Laser alignment of 1,3,4-thiadiazole at 50 GW/cm²

Treat 1,3,4-thiadiazole (SMILES c1nncs1) as a rigid rotor with polarizabilities 9.34, 8.91 and 5.26 Å³ along its principal axes of inertia a, b and c (B3LYP/def2-SVPD), in a linearly polarized, nonresonant laser. With no angular momentum about the polarization, a state is a function of the polarization's direction n = (x, y, z) in that frame. In GHz, with L = −i n×∇ on the unit sphere, rounded rotational constants, a coupling of 0.3163 per Å³·GW/cm² and an isotropic shift dropped,

H = 8.89 L_x² + 5.51 L_y² + 3.4 L_z² − 64.5x² − 57.7y².

Ignoring nuclear spin, bound the ground level E, the distance δ to the lowest level that is odd under n → −n, and the alignment ⟨x²⟩. All claims are about this model, not about experiment.

Bounds, including derived ones, are rounded outwards (lower ones down, upper ones up). Percentages come from the printed numbers.

Write X = x², Y = y² and Z = z², so that X + Y + Z = 1. Since ‖(iL_x − w·yz)ψ‖² ≥ 0, L_x² ≥ w(Z − Y) − w²YZ for any real w, and cyclically for the other axes. The choices w = (−1.5, 2.5, −1.05) give

8.89 L_x² ≥ −13.335(Z − Y) − 20.0025YZ,
5.51 L_y² ≥ 13.775(X − Z) − 34.4375ZX,
3.4 L_z² ≥ −3.57(Y − X) − 3.7485XY,

so H ≥ U ≈ −47.155X − 47.935Y − 27.11Z − 20.003YZ − 34.438ZX − 3.749XY. A quadratic on a triangle is lowest at a corner, or at a stationary point of an edge or of the inside. The corners give −47.155, −47.935 and −27.110, and the stationary points −48.659 at (0.791, 0, 0.209), −48.523 at (0.396, 0.604, 0) and −48.757 at (0.592, 0.27, 0.138). Hence E ≥ −48.76, where the potential alone gives −64.5.

The table shows what each square is worth, with the other w's optimized again. If the w's add to zero, U is the local energy of the exponential of a quadratic form, as in Barta's method. Slack is the distance to the best upper bound below, −47.0581490, relative to the zero-point energy 17.4.

choice | bound | slack
all three free | −48.76 | 9.8%
sum zero: (−1.48, 2.5, −1.02) | −48.77 | 9.8%
without 8.89 L_x² | −53.77 | 39%
without 5.51 L_y² | −56.02 | 52%
without 3.4 L_z² | −50.61 | 20%

Here the third free parameter gains almost nothing over Barta's form.

From above, |x|² has ⟨x²⟩ = 5/7 and energy 8.91·4/3 − 64.5·5/7 − 57.7/7, so E ≤ −42.43, too high by 27% of the zero-point energy. To converge, keep the spherical harmonics of one parity up to degree J (Ritz's upper bound), and among the rest replace the potential by −64.5. That lowers H and leaves only degree J + 2 coupled, while higher degrees lie above 3.4(J + 4)(J + 5) − 64.5.

J (even, odd) | E | odd level | δ | time
0, 1 | [−53, −40] | [−45.1, −41.3] | [−6, 12] | 10 ms
2, 3 | [−47.13, −46.85] | [−43.718, −43.672] | [3.13, 3.46] | 10 ms
4, 5 | [−47.0584, −47.0567] | [−43.70975, −43.70958] | [3.3469, 3.3489] | 10 ms
6, 7 | [−47.0581524, −47.0581490] | [−43.70972771, −43.70972748] | [3.34842, 3.34843] | 20 ms

This passes the three squares at J = 2. Without the laser δ would be 8.91, so it is now 0.38 of that. E is concave in the coefficient 64.5 of −x², with slope −⟨x²⟩. It is at least −46.7463 at 63.9 and −47.3733 at 65.1, and at most −47.0581 midway. So (−46.7463 + 47.0581)/0.6 ≤ ⟨x²⟩ ≤ (−47.0581 + 47.3733)/0.6, and the a axis of 1,3,4-thiadiazole has 0.5196 ≤ ⟨x²⟩ ≤ 0.5254. The last Ritz state has means (0.522, 0.31, 0.168) for (X, Y, Z), uncertified.

Gaps and ratios use the printed bounds unless stated. Intermediate decimals and uncertified values are each rounded from full precision.